Delsarte–Yudin bounds for 90 axes on ℝP⁵ with the frame potential (1 − r²)^(5/2)

N = 90 undirected axes in ℝ⁶ act as classical particles. Two at an angle θ have the distance r = sin θ. The energy E sums (1 − r²)^(5/2) over all 4005 pairs, and E₀ is its minimum. Particles may coincide.

Bounds are rounded outwards (lower ones down, upper ones up). Gaps and the slack on the trial come from the printed bounds, and shares of the slack are rounded so that they add up.

With t = cos²θ, a pair has f(t) = t^(5/2). The zonal polynomials of ℝP⁵ are P₁ = (6t − 1)/5, P₂ = (80t² − 48t + 3)/35, P₃ = (112t³ − 120t² + 30t − 1)/21, P₄ = (2304t⁴ − 3584t³ + 1680t² − 240t + 5)/165, P₅ = (5632t⁵ − 11520t⁴ + 8064t³ − 2240t² + 210t − 3)/143, … By the addition theorem, each structure factor S_k = 1 + (1/45) Σ_pairs P_k(t) is a sum of squares. For h = Σ c_k P_k,
E = 4050 c₀ − 45 h(1) + Σ_pairs (f − h) + 45 Σ_(k≥1) c_k S_k,
so E₀ ≥ 4050 c₀ − 45 h(1) if h ≤ f and c₁, c₂, … ≥ 0. Numerically f = 0.0431 + 0.392 P₁ + 0.475 P₂ + 0.101 P₃ − 0.0146 P₄ + 0.00481 P₅ − 0.00212 P₆ + … The negative P₄ term rules out h = f.

Linear programs find h, and interval arithmetic proves h ≤ f. The dual optimum (uncertified) gives a particle w partners at each contact point t, and its first negative S_k shows the least degree worth trying next.
degree | t (w) with w ≥ 0.01 | f(t) | lower bound | next S_k ≤ −0.002 (k ≤ 14) | seconds
1 | 0.157 (89) | 0.01 | 39.3 | S₂ = −5.5 | 0.07
2 | 0 (46.6), 0.33 (42.4) | 0, 0.063 | 119.62 | S₃ = −1.5 | 0.05
3 | 0 (43.8), 0.3 (44.6), 1 (0.61) | 0, 0.049, 1 | 126.35 | S₅ = −0.40 | 0.04
5 | 0 (37.3), 0.043 (9.2), 0.311 (42), 1 (0.55) | 0, 0.0004, 0.054, 1 | 126.72 | – | 0.06

The best of 214 descents has, numerically, 90 inequivalent sites, with t from 0 to 0.690. Its S_k start 7.1×10⁻⁵, 0.00013, 0.0083, 2.1, 0.43, 1.3. Its verified energy gives 126.72 ≤ E₀ ≤ 128.27. Random positions average 172.68, so the correlation energy (the amount that the upper bound saves) is 44.41. Relative to the correlation energy, the gap is 200% at degree 1, 19% at 2, 4.3% at 3 and 3.5% at 5.

A short certificate is exactly
h = 0.04239 + 0.3836 P₁ + 0.4581 P₂ + 0.0947 P₃ + 0.0212 P₅,
with h ≤ f proved on 13 subintervals. It has h(1) = 0.99999 against f(1) = 1, so E₀ ≥ 126.67. Its slack on the trial is 1.60. From unrounded values, the S_k supply 28.4% of that, including S₃ (2.2%) and S₅ (25.9%). The table shares out the rest, assigning the trial's pairs to the nearest local minimum of f − h.
t | P₁, P₂, P₃, P₅ | f | h | pairs | share of slack
0 | −0.2, 0.086, −0.048, −0.021 | 0 | −0.00002 | 1479 | 2.0%
0.045 | −0.146, 0.029, 0.006, 0.018 | 0.00043 | 0.00041 | 890 | 3.2%
0.312 | 0.174, −0.12, 0.004, −0.022 | 0.05437 | 0.05437 | 1622 | 57.3%
1 | 1, 1, 1, 1 | 1.00000 | 0.99999 | 14 | 9.1%

The same h gives E₀ ≥ 0.021195N² − 0.499995N for every N.
N | lower | upper
88 | 120.13 | 121.70
89 | 123.38 | 125.02
90 | 126.67 | 128.27
91 | 130.01 | 131.61
92 | 133.39 | 135.04